Two bosons in a tilted box with two barriers, in one dimension

Two bosons (ħ = m = 1) move in the continuum between hard walls at x = ±4, in the potential v(x) = 4χ[−1.75, −1.25] + 0.05x + χ[1, 2], where χ is 1 on its interval and 0 elsewhere. They have the Rydberg-dressed repulsion w(r) = 0.5/[1 + (r/2)⁶]. E is the lowest level, and E′ the second level.

Bounds, including those on one-particle levels, are rounded outwards (lower ones down, upper ones up). Tabulated gaps come from the printed numbers.

The lowest one-particle levels are:
orbital | free wavenumber | energy to first order in v | certified at least
1 | (1/8)π | 0.077 + 0.517 | 0.390
2 | (1/4)π | 0.308 + 0.627 | 0.588
3 | (3/8)π | 0.694 + 0.067 | 0.811
4 | (1/2)π | 1.234 + 0.375 | 1.662
Dropping w gives E ≥ 2 × 0.390 = 0.780.

A preliminary trial state gives E ≤ 1.04. Bazley's inequality w ≥ P[P(w + c)⁻¹P]⁻¹P − c holds for any projection P and shift c > 0. If P keeps the orbital products with energy under the cutoff 1.04 + c, all others stay at or above 1.04, and a finite matrix gives the bound. For the orbitals (1,1) alone, ⟨w⟩ ≈ 0.379 would become 1/2.842 − 0.1 ≈ 0.252 at c = 0.1. The cutoff 1.14 keeps (1,1) and (1,2), where 1/(w + 0.1) ≈ [[2.842, 1.045], [1.045, 4.367]]. From unrounded entries and orbital energies, H becomes [[1.067, −0.092], [−0.092, 1.130]], which gives 1.001. The best trial state's main configurations in the first eight orbitals have these uncertified weights.
orbitals | energy | in that matrix's lowest state | in the best trial state
(1,1) | 2 × 0.390 = 0.780 | 0.6614 | 0.5728
(1,2) | 0.390 + 0.588 = 0.978 | 0.3386 | 0.2865
(2,2) | 2 × 0.588 = 1.176 | left out | 0.0818
(1,3) | 0.390 + 0.811 = 1.201 | left out | 0.0510
(2,3) | 0.588 + 0.811 = 1.399 | left out | 0.0045
(2,4) | 0.588 + 1.662 = 2.250 | left out | 0.0016
(1,4) | 0.390 + 1.662 = 2.052 | left out | 0.0006
all others | – | under 0.0005 | 0.0012

Rayleigh–Ritz gives upper bounds, and gaps are relative to w's effect, 0.259.
c | cutoff | states | lower | upper | gap | time
0.1 | 1.14 | 2 | 1.00 | 1.11 | 42% | 30 ms
1 | 2.04 | 6 | 1.0361 | 1.0433 | 2.8% | 30 ms
3 | 4.04 | 16 | 1.03829 | 1.03886 | 0.22% | 30 ms
10 | 11.04 | 51 | 1.03842 | 1.03858 | 0.062% | 30 ms
30 | 31.04 | 150 | 1.03842 | 1.03857 | 0.058% | 50 ms
At the fixed cutoff 11.04, c = 0.5 gives 1.03833, c = 5 gives 1.03841, c = 10 gives 1.03842 and c = 11 gives only the omitted states' 11.04 − 11 = 0.04. Altogether 1.03842 ≤ E ≤ 1.03857. Even without w, the enclosures of the orbital energies would leave a gap of 0.00014.

The same method encloses the other states.
state | bound without w | main orbitals and weight | lower | upper | minus E
second level | 0.978 | (1,2), 58% | 1.231760 | 1.231828 | [0.193190, 0.193408]
third level | 1.176 | (2,3), 45% | 1.37356 | 1.37370 | [0.33499, 0.33528]

Other repulsions give:
w | E | E′ − E
0.05/[1 + (r/2)⁶] | [0.81834, 0.81849] | [0.18520, 0.18548]
0.125/[1 + (r/2)⁶] | [0.87011, 0.87027] | [0.16930, 0.16956]
0.25/[1 + (r/2)⁶] | [0.94330, 0.94346] | [0.15740, 0.15764]
0.75/[1 + (r/2)⁶] | [1.09384, 1.09397] | [0.24195, 0.24218]